Weighted clusters for the spin-1/2 ring-exchange model on the body-centred cubic lattice, K = 1

Spins 1/2 sit on the infinite body-centred cubic lattice. Its 3D cell has one site (A), and A(1,0,0) is A shifted by (1,0,0) cells. Each cell's four bonds are equivalent, with J = 1: A–A(1,0,0), A–A(0,1,0), A–A(0,0,1), A–A(1,1,1).
H = Σ J Sᵢ·Sⱼ + K Σ R counts each bond once, with K = 1 and ħ = 1. Each cell has a term R on the rings A–A(0,0,1)–A(0,1,1)–A(1,1,1), A–A(0,0,1)–A(1,0,1)–A(1,1,1), A–A(0,1,0)–A(0,1,1)–A(1,1,1), A–A(0,1,0)–A(1,1,0)–A(1,1,1), A–A(1,0,0)–A(1,0,1)–A(1,1,1) and A–A(1,0,0)–A(1,1,0)–A(1,1,1). It is the cyclic permutation of the four spins plus its inverse. Bound the ground-state energy per site, e.

Bounds are rounded outwards (lower ones down, upper ones up), and a tiny safety margin can shift even round values. Gaps and percentages come from the printed numbers.

Let c be the mean of ⟨S·S⟩ over the bonds and r that of ⟨R⟩ over the rings. Then e = 4c + 6r. One bond has S·S = −3/4, 1/4 at total spin 0, 1, with levels −0.75, 0.25. R lies between −2 and 2. Term by term, e ≥ −4 × 0.75 − 6 × 2 = −15.0000.

Any state bounds e from above. These repeat a unit along the given cell vectors, perhaps with commuting or disjoint gates on top, so that interval arithmetic can evaluate them on the infinite lattice.
optimized unit | repeated by | e ≤
four unentangled spins | (1,1,2) (1,−1,0) (0,1,−1) | −3 + 10⁻⁶
one 16-site cluster | (2,2,0) (2,0,2) (0,2,2) | −3.5467
one 16-site cluster joined by four 4-site gates | (2,2,0) (2,0,2) (0,2,2) | −3.8092

For Anderson's cluster bound, spread one cell's total couplings, 4 for c and 6 for r, over the matching terms in a cluster, to make an operator W. Averaged over its symmetry copies, ⟨W⟩ = e in the ground state, so e ≥ λ for its lowest eigenvalue λ. The weights can be tuned, and other terms added with weights that cancel over equivalent places, since neither changes that average. These are six of 34 clusters tried with tuned weights, each the best trade-off of bound and simplicity in its size range, except V, picked as a weaker contrast:
I, a square with one of its 20 neighbours: A, A(1,0,0), A(1,1,0), A(0,0,−1), A(0,1,0)
II, a square with four of its 20 neighbours: A, A(1,0,0), A(1,1,0), A(0,0,−1), A(1,0,−1), A(0,−1,−1), A(0,−1,0), A(2,1,0)
III, A with seven of its eight neighbours and three further sites: A, A(−1,0,0), A(0,−1,0), A(0,0,−1), A(1,1,1), A(0,1,0), A(0,0,1), A(−1,−1,−1), A(−1,−1,0), A(−1,0,−1), A(0,1,1)
IV, a square with eight of its 22 neighbours: A, A(1,0,0), A(1,1,0), A(0,1,0), A(0,0,−1), A(1,1,1), A(−1,0,0), A(1,2,0), A(−1,0,−1), A(0,1,1), A(0,1,−1), A(1,2,1)
V, a bond with eight of its 14 neighbours and two further sites: A, A(1,0,0), A(−1,0,0), A(2,0,0), A(−2,0,0), A(3,0,0), A(0,−1,0), A(0,0,−1), A(1,1,0), A(1,0,1), A(0,−1,−1), A(1,1,1)
VI, A with its eight neighbours and six further sites: A, A(1,0,0), A(−1,0,0), A(0,1,0), A(0,−1,0), A(0,0,1), A(0,0,−1), A(1,1,1), A(−1,−1,−1), A(1,1,0), A(−1,−1,0), A(1,0,1), A(−1,0,−1), A(0,1,1), A(0,−1,−1)

The table has certified lower bounds on e, with the number of free weights in brackets. The gap is from a row's best bound to the best trial state's energy, relative to 5.3092, that state's depth below the infinite-temperature energy 1.5.
cluster | sites | bonds | equal weights | tuned weights | added pair terms | added four-site terms | gap | seconds
I | 5 | 6 | −10.2554 | −9.0001 (1) | −8.9429 (2) | none free | 97% | <0.1
II | 8 | 12 | −7.4137 | −7.2568 (4) | −6.6461 (8) | −6.4808 (28) | 50% | 0.3
III | 11 | 19 | −6.5441 | −6.1158 (6) | −5.9679 (12) | −5.4692 (120) | 31% | 10
IV | 12 | 22 | −6.2584 | −5.9915 (10) | −5.7382 (23) | not run | 36% | 0.9
V | 12 | 17 | −7.7622 | −7.1731 (4) | −6.7702 (8) | −6.2611 (26) | 46% | 2
VI | 15 | 32 | −5.6053 | −5.3666 (1) | −5.1200 (3) | not run | 25% | 3
On VI, tuned weights close 13% of the gap from −5.6053 and added pair terms 14%. The 11 sites of III beat the 12 of V by 0.7919.

Number the sites of VI from 1 to 15. Each row's terms share its weight evenly.
for | terms | equal weight | mean in a ground state of that W | tuned weight
c | 1–2, 1–3, 1–4, 1–5, 1–6, 1–7, 1–8, 1–9 | 1 | 0.073 | 2.8
c | 2–10, 2–12, 2–15, 3–11, 3–13, 3–14, 4–10, 4–13, 4–14, 5–11, 5–12, 5–15, 6–11, 6–12, 6–14, 7–10, 7–13, 7–15, 8–10, 8–12, 8–14, 9–11, 9–13, 9–15 | 3 | −0.199 | 1.2
r | 1–2–10–8, 1–2–12–8, 1–4–10–8, 1–4–14–8, 1–6–12–8, 1–6–14–8, 3–1–4–14, 3–1–6–14, 5–1–2–12, 5–1–6–12, 7–1–2–10, 7–1–4–10, 9–11–3–1, 9–11–5–1, 9–13–3–1, 9–13–7–1, 9–15–5–1, 9–15–7–1, 11–3–1–6, 11–5–1–6, 13–3–1–4, 13–7–1–4, 15–5–1–2, 15–7–1–2 | 6 | −0.847 | 6
Equal weights let c be −0.199 on 2–10 but 0.073 on the equivalent 1–2. Tuning gives these two terms the weights 0.050 and 0.35, and both means become −0.046 in a mixture of the tuned W's lowest states. For total Sᶻ = 1/2, 3/2, 5/2, 7/2, 9/2, W's lowest levels are −5.3672, −5.3672, −5.3672, −5.1025, −4.4857, and no other sector goes below the least of them. With these rounded weights, interval Cholesky factorization proves W ≥ −5.3672, so e ≥ −5.3672. The table's −5.3666 comes from a separate certificate, with the weights tuned to seven decimals.

That optimum still tells apart operators that the lattice makes equivalent. Added terms equalize the set below, the best of up to four tried, using one of the two further free weights.
added terms | mean beforehand | weight
S·S on 1–10, 1–11, 1–12, 1–13, 1–14, 1–15 | −0.226 | 4.52
S·S on 2–5, 2–7, 2–8, 3–4, 3–6, 3–9, 4–7, 4–8, 5–6, 5–9, 6–8, 7–9 | −0.310 | −4.52
The three earlier weights are now 4.33, −0.33, 6. With this rounding, W ≥ −5.1210, so e ≥ −5.1210, a gain of 0.2462. The table's −5.1200 comes from a separate certificate, with all three free weights tuned to seven decimals.

The best lower bound is the table's entry for VI with added pair terms, whose certificate isn't printed. So −5.1200 ≤ e ≤ −3.8092, which is 0.8092 to 2.1200 below the unentangled state's −3. Diagonalizing 16 sites with periods (2,2,0) (2,0,2) (0,2,2) gives an uncertified −5.2713, which the lower bound rules out for the infinite lattice.
uncertified mean | optimum of cluster VI | best trial state | difference × coefficient in e
c | −0.0476 | −0.0241 | 0.0940
r | −0.8216 | −0.6188 | 1.2168
The last column adds up to 1.3108, which is cluster VI's gap.

Retuning cluster IV, without added terms, at other values of K gives these bounds, beside its uncertified means:
K | e ≥ | c | r
0.25 | −1.7094 | −0.09 | −0.89
0.5 | −3.1123 | −0.06 | −0.95
0.75 | −4.5485 | −0.06 | −0.96
1.25 | −7.4369 | −0.05 | −0.96
1.5 | −8.8836 | −0.05 | −0.96
2 | −11.7787 | −0.05 | −0.97
Used as a trial state at another K, the original ground state has energy e + (6r)(K − 1), which can't be below that row's bound. Since e ≤ −3.8092, K = 2 gives r ≥ (−11.7787 + 3.8092)/6 ≥ −1.329 and K = 0.25 gives r ≤ (−1.7094 + 3.8092)/(−4.5) ≤ −0.466.